Exactly solvable pieces for the spin-1 Heisenberg model on the bond-decorated Union Jack lattice, J = (1, 1/2, 1)

Spins 1 sit on the infinite Union Jack lattice with an extra site on every bond. Its 2D cell has eight sites (A, B, C1, C2, D1 to D4), and C1(−1,0) is C1 shifted by (−1,0) cells. Each cell's twelve bonds form three symmetry classes:
class 1, J₁ = 1: A–C1, A–C1(−1,0), A–C2, A–C2(0,1) (making a connected net)
class 2, J₂ = 1/2: A–D1, A–D2, A–D3, A–D4(−1,−1) (making four-arm stars)
class 3, J₃ = 1: B–D1, B–D2(0,1), B–D3(1,0), B–D4 (making four-arm stars)
H = Σ J Sᵢ·Sⱼ counts each bond once, with ħ = 1. Bound the ground-state energy per site, e.

Decimal bounds are rounded outwards (lower ones down, upper ones up). Gaps and percentages come from the printed numbers.

Let cₖ be the mean of ⟨S·S⟩ over class k. The classes have 1/2, 1/2 and 1/2 bonds per site, so e = (1/2)c₁ + (1/4)c₂ + (1/2)c₃. An operator inequality on a small piece, averaged over its symmetry copies, constrains c₁, c₂ and c₃ in any state. Minimizing e under such constraints gives a lower bound. A piece's sites are numbered as listed, and a sum of spins shares its letter with its quantum number.

Single bonds allow −2 ≤ c₁, c₂, c₃ ≤ 1, so e ≥ −5/2, with the optimum c = (−2, −2, −2).

Stars.
(a) On the four-arm star {A, C1, C2, C1(−1,0), C2(0,1)}, K = S₂+S₃+S₄+S₅ and T = S₁+K give S₁·K = (1/2)T(T+1) − (1/2)K(K+1) − 1, with minimum −5 at (K, T) = (4, 3) (next −4 at (3, 2), then −3 at (2, 1)). Its four bonds of class 1 give 4c₁ ≥ −5, which the last optimum's −8 violates.
(b) The four-arm star {B, D1, D4, D2(0,1), D3(1,0)} has the levels of (a). Its four bonds of class 3 give 4c₃ ≥ −5, which the last optimum's −8 violates.
(c) On the eight-arm star {A, C1, C2, D1, D2, D3, C1(−1,0), C2(0,1), D4(−1,−1)}, K = S₂+…+S₉ and T = S₁+K give S₁·K = (1/2)T(T+1) − (1/2)K(K+1) − 1, with minimum −9 at (K, T) = (8, 7) (next −8 at (7, 6), then −7 at (6, 5)). Its bonds 1–2, 1–3, 1–7, 1–8 (class 1) and 1–4, 1–5, 1–6, 1–9 (class 2) give 4c₁ + 4c₂ ≥ −9, which the last optimum's −16 violates.
By (a), (b) and (c), e = (1/16)(4c₁) + (1/8)(4c₃) + (1/16)(4c₁ + 4c₂) ≥ −5/16 − 5/8 − 9/16 = −3/2, now at c = (−5/4, −1, −5/4).

Trial states give upper bounds.
Put C1, C2, D1, D2, D3 and D4 down and A and B up in every cell. Then 4 of 4, 4 of 4 and 4 of 4 bonds are antiparallel, so c = (−1, −1, −1) and e ≤ −5/4 = −1.25.
On each antiparallel bond of class 1 or 3, with i up and j down, now apply exp(−2iθ SˣᵢSʸⱼ), and write s = sin θ, u = cos θ. These gates commute, and a partner of spin S shortens a site's mean spin by u^(2S). Summing 2S over a site's partners gives m = 8 (A, B), 4 (C1, C2) and 2 (D1, D2, D3, D4). With g = uᵐ⁻¹, a gated bond's ⟨S·S⟩ is multiplied by gᵢgⱼ + s(gᵢ + gⱼ), and any other's by u^(2S) for each partner that its ends don't share:
  c₁ = −u¹⁰ − su³ − su⁷
  c₂ = −u¹⁰
  c₃ = −u⁸ − su − su⁷
At s = 0.16, c ≈ (−1.1784, −0.8784, −1.2055) and e ≤ −1.4115.
Or isolate the two-arm star {A, C1, C2} and the four-arm star {B, D1, D4, D2(0,1), D3(1,0)}, repeated in every cell. Rotation-averaged ground states make all other bonds vanish. On {A, C1, C2}, K = S₂+S₃ and T = S₁+K give S₁·K = (1/2)T(T+1) − (1/2)K(K+1) − 1, with minimum −3 at (K, T) = (2, 1). On {B, D1, D4, D2(0,1), D3(1,0)}, the levels are those of (a). So e ≤ (−3 − 5)/8 = −1.

Each row keeps the pieces above it, except in the last column. Gaps run from the exact fractions above to the −1.4115 of the gated state, relative to its magnitude.
pieces added | inequalities kept for these pieces (the strongest for each left side) | e ≥ | gap | e ≥ from these and single bonds
single bonds | 6 | −2.5000 | 77% | −2.5000
stars | 9 | −1.5000 | 6.3% | −1.5000
Of the inequalities kept in all rows together, six aren't printed above, as no bound in the table needs them.

So −1.5000 ≤ e ≤ −1.4115. The gated state leaves slack 0.2864 in (a), 0.1780 in (b) and 0.7728 in (c). Multiplied by 1/16, 1/8 and 1/16, that is 20%, 25% and 55% of the gap of 0.0885. With e ≤ −1.4115, the inequalities above force −1.250 ≤ c₁ ≤ −0.896; −1.354 ≤ c₂ ≤ −0.646; −1.250 ≤ c₃ ≤ −1.073. Separable pairs have c₃ ≥ −1, so there are entangled bonds in class 3.